A local average in the two-species Widom–Rowlinson gas on the hyperhoneycomb lattice

The infinite hyperhoneycomb lattice has sites A, B, C and D in each cell (x,y,z). The bonds are A–B, A–B(0,−1,0), A–D(0,0,−1), B–C, C–D, C–D(−1,0,0) and their translates, where a bare letter means cell 0. Each site is empty (0, with n = 0) or holds a particle a or b (n = 1). cᵢⱼ is 1 for two particles of different species and otherwise 0. The Boltzmann weight has a factor (1 − cᵢⱼ) for each bond. Bound ⟨nᵢ⟩ on site D, averaged over the lattice's symmetries, in any periodic Gibbs state.

Bounds are rounded outwards (lower ones down, upper ones up), and the gaps between them come from the printed numbers.

Averaging over lattice symmetries and permuting the species keeps a state Gibbs. In a Gibbs state any finite set of free sites has Boltzmann probabilities given its boundary (the Dobrushin–Lanford–Ruelle equations), but the boundary's distribution is unknown. So any quantity's average lies between its least and greatest conditional mean, and terms that average to zero by symmetry may be added to it first. The tables give these conditional means, with one boundary state for each distinct row of means, and in each ⟨X⟩ is the wanted average. Boundary states that break an exclusion, or leave the free sites no allowed state, cannot occur and are left out.

Let site 0 = A be free, with the boundary 1 = B, 2 = B(0,−1,0), 3 = D(0,0,−1). Take X = n₀ and Y = (n₁ + n₂ + n₃)/3. By symmetry ⟨X⟩ = ⟨Y⟩.
boundary | odds 0:a:b | X | Y | X − (1/2)(X − Y) | X − (1/7)(X − Y)
000 | 1:1:1 | 2/3 | 0 | 1/3 | 4/7
00a | 1:1:0 | 1/2 | 1/3 | 0.417 | 0.476
0aa | 1:1:0 | 1/2 | 2/3 | 0.583 | 0.524
0ab | 1:0:0 | 0 | 2/3 | 1/3 | 0.095
aaa | 1:1:0 | 1/2 | 1 | 0.750 | 4/7
aab | 1:0:0 | 0 | 1 | 0.500 | 0.143
X − (1/2)(X − Y) is least at 000 and 0ab, so ⟨X⟩ ≥ 1/3. X − (1/7)(X − Y) is greatest at 000 and aaa, so ⟨X⟩ ≤ 4/7.

Let sites 0 = B(0,−1,0) and 1 = A be free, with the boundary 2 = A(0,−1,0), 3 = C(0,−1,0), 4 = B, 5 = D(0,0,−1). Take X = (n₀ + n₁)/2, Y = (n₂ + n₃ + n₄ + n₅)/4, V = (n₀n₅ + n₁n₃)/2 and W = (n₂n₃ + n₄n₅)/2. By symmetry ⟨X⟩ = ⟨Y⟩ and ⟨V⟩ = ⟨W⟩.
boundary | odds 00:0a:0b:a0:aa:b0:bb | X | Y | V | W | X − (16/47)(X − Y) − (2/53)(V − W) | X − (1/11)(X − Y) + (1/22)(V − W)
0000 | 1:1:1:1:1:1:1 | 4/7 | 0 | 0 | 0 | 124/329 | 0.519
000a | 1:1:0:1:1:1:0 | 1/2 | 1/4 | 3/10 | 0 | 0.404 | 0.491
00a0 | 1:1:0:1:1:1:0 | 1/2 | 1/4 | 0 | 0 | 0.415 | 0.477
00aa | 1:1:0:1:1:1:0 | 1/2 | 1/2 | 3/10 | 1/2 | 0.508 | 0.491
00ab | 1:0:0:1:0:1:0 | 1/3 | 1/2 | 1/3 | 1/2 | 0.396 | 0.341
0a0a | 1:1:0:1:1:0:0 | 1/2 | 1/2 | 1/2 | 0 | 0.481 | 23/44
0a0b | 1:0:1:1:0:0:0 | 1/3 | 1/2 | 1/3 | 0 | 0.377 | 0.364
0aa0 | 1:1:0:1:1:0:0 | 1/2 | 1/2 | 1/4 | 0 | 0.491 | 0.511
0aaa | 1:1:0:1:1:0:0 | 1/2 | 3/4 | 1/2 | 1/2 | 0.585 | 23/44
0aab | 1:0:0:1:0:0:0 | 1/4 | 3/4 | 1/4 | 1/2 | 0.430 | 0.284
0ab0 | 1:0:1:1:0:0:0 | 1/3 | 1/2 | 1/6 | 0 | 0.384 | 0.356
0abb | 1:0:1:1:0:0:0 | 1/3 | 3/4 | 1/3 | 1/2 | 0.481 | 0.364
a0a0 | 1:1:0:1:1:0:0 | 1/2 | 1/2 | 0 | 0 | 0.500 | 0.500
a0aa | 1:1:0:1:1:0:0 | 1/2 | 3/4 | 1/4 | 1/2 | 0.595 | 0.511
a0b0 | 1:0:1:1:0:0:0 | 1/3 | 1/2 | 0 | 0 | 0.390 | 0.348
a0bb | 1:0:1:1:0:0:0 | 1/3 | 3/4 | 1/6 | 1/2 | 0.488 | 0.356
aaaa | 1:1:0:1:1:0:0 | 1/2 | 1 | 1/2 | 1 | 0.689 | 23/44
aaab | 1:0:0:1:0:0:0 | 1/4 | 1 | 1/4 | 1 | 0.534 | 0.284
aabb | 1:0:1:1:0:0:0 | 1/3 | 1 | 1/3 | 1 | 0.585 | 0.364
abab | 1:0:0:0:0:0:0 | 0 | 1 | 0 | 1 | 0.378 | 0.045
X − (16/47)(X − Y) − (2/53)(V − W) is least at 0000, so ⟨X⟩ ≥ 124/329. X − (1/11)(X − Y) + (1/22)(V − W) is greatest at 0a0a, 0aaa and aaaa, so ⟨X⟩ ≤ 23/44.

Let sites 0 = B(0,−1,0), 1 = C(0,−1,0) and 2 = A be free, with the boundary 3 = A(0,−1,0), 4 = D(0,−1,0), 5 = D(−1,−1,0), 6 = B, 7 = D(0,0,−1). Take X = n₀, Y = n₃, V = n₁ and W = n₂. By symmetry ⟨X⟩ = ⟨Y⟩, ⟨V⟩ = ⟨Y⟩ and ⟨V⟩ = ⟨W⟩.
boundary | X | Y | V | W | X − (11/26)(X − Y) + (9/35)(V − Y) − (5/52)(V − W) | X − (8/21)(X − Y) + (11/30)(V − Y) − (11/41)(V − W)
00000 | 8/17 | 0 | 10/17 | 10/17 | 0.423 | 0.507
0000a | 1/2 | 0 | 7/12 | 5/12 | 0.422 | 0.479
000ab | 4/7 | 0 | 4/7 | 0 | 0.422 | 0.410
00a00 | 1/2 | 0 | 5/12 | 7/12 | 0.412 | 0.507
00a0a | 5/9 | 0 | 4/9 | 4/9 | 0.435 | 0.507
00a0b | 1/2 | 0 | 3/8 | 3/8 | 0.385 | 0.447
00aab | 3/5 | 0 | 2/5 | 0 | 0.411 | 0.411
0ab00 | 4/7 | 0 | 0 | 4/7 | 0.385 | 0.507
0ab0a | 3/5 | 0 | 0 | 2/5 | 0.385 | 0.479
0abab | 2/3 | 0 | 0 | 0 | 0.385 | 0.413
a0000 | 4/13 | 1 | 8/13 | 8/13 | 0.502 | 0.430
a000a | 2/5 | 1 | 3/5 | 1/2 | 0.541 | 0.455
a000b | 1/4 | 1 | 5/8 | 3/8 | 0.447 | 0.331
a00ab | 2/5 | 1 | 3/5 | 0 | 0.493 | 0.321
a0a00 | 2/5 | 1 | 1/2 | 3/5 | 0.535 | 0.472
a0a0a | 1/2 | 1 | 1/2 | 1/2 | 0.583 | 71/140
a0a0b | 1/3 | 1 | 1/2 | 1/3 | 0.471 | 0.359
a0aab | 1/2 | 1 | 1/2 | 0 | 0.535 | 0.373
a0b00 | 1/4 | 1 | 3/8 | 5/8 | 0.431 | 0.374
a0b0a | 1/3 | 1 | 1/3 | 1/2 | 0.460 | 0.388
a0b0b | 1/5 | 1 | 2/5 | 2/5 | 874/2275 | 0.285
a0bab | 1/3 | 1 | 1/3 | 0 | 0.412 | 0.253
aab00 | 2/5 | 1 | 0 | 3/5 | 0.454 | 0.423
aab0a | 1/2 | 1 | 0 | 1/2 | 0.502 | 0.458
aab0b | 1/3 | 1 | 0 | 1/3 | 0.390 | 0.310
aabab | 1/2 | 1 | 0 | 0 | 0.454 | 0.324
X − (11/26)(X − Y) + (9/35)(V − Y) − (5/52)(V − W) is least at a0b0b, so ⟨X⟩ ≥ 874/2275. X − (8/21)(X − Y) + (11/30)(V − Y) − (11/41)(V − W) is greatest at a0a0a, so ⟨X⟩ ≤ 71/140.

Using every such identity gives a linear program for the boundary states' probabilities. Each row below adds one set of free sites, which replaces any that it contains. Gaps are relative to |⟨nᵢ⟩|, which is 0.447 at the Monte Carlo estimate.
region added | unknowns | ⟨nᵢ⟩ ≥ | ⟨nᵢ⟩ ≤ | gap | time
each single site | 10 | 0.333 | 0.572 | 53% | <0.01 s
D(0,0,−1), A | 13 | 0.363 | 0.534 | 38% | <0.01 s
B(0,−1,0), A | 38 | 0.380 | 0.517 | 31% | 0.01 s
A, B, A(0,1,0) | 83 | 0.399 | 0.499 | 22% | 0.03 s
B(0,−1,0), C(0,−1,0), A | 152 | 0.423 | 0.491 | 15% | 0.07 s
A, B, C, A(0,1,0) | 140 | 0.426 | 0.491 | 15% | 0.06 s
D(0,0,−1), D(0,1,−1), A, B, A(0,1,0) | 472 | 0.426 | 0.477 | 11% | 0.8 s

In row 6, the range is [0.372, 0.667] from one region and its own symmetries alone, [0.421, 0.498] with identities between single sites and [0.426, 0.491] with those between pairs. The largest shifts, in total variation, that each neighbour alone can cause in a site's distribution sum to as much as 3×1/2 = 1.50, so Dobrushin's criterion does not apply. With an added weight w^(nᵢ) for each site, row 6 gives [0.399, 0.444] at w = 4/5, [0.410, 0.462] at w = 7/8, [0.442, 0.520] at w = 8/7 and [0.453, 0.540] at w = 5/4.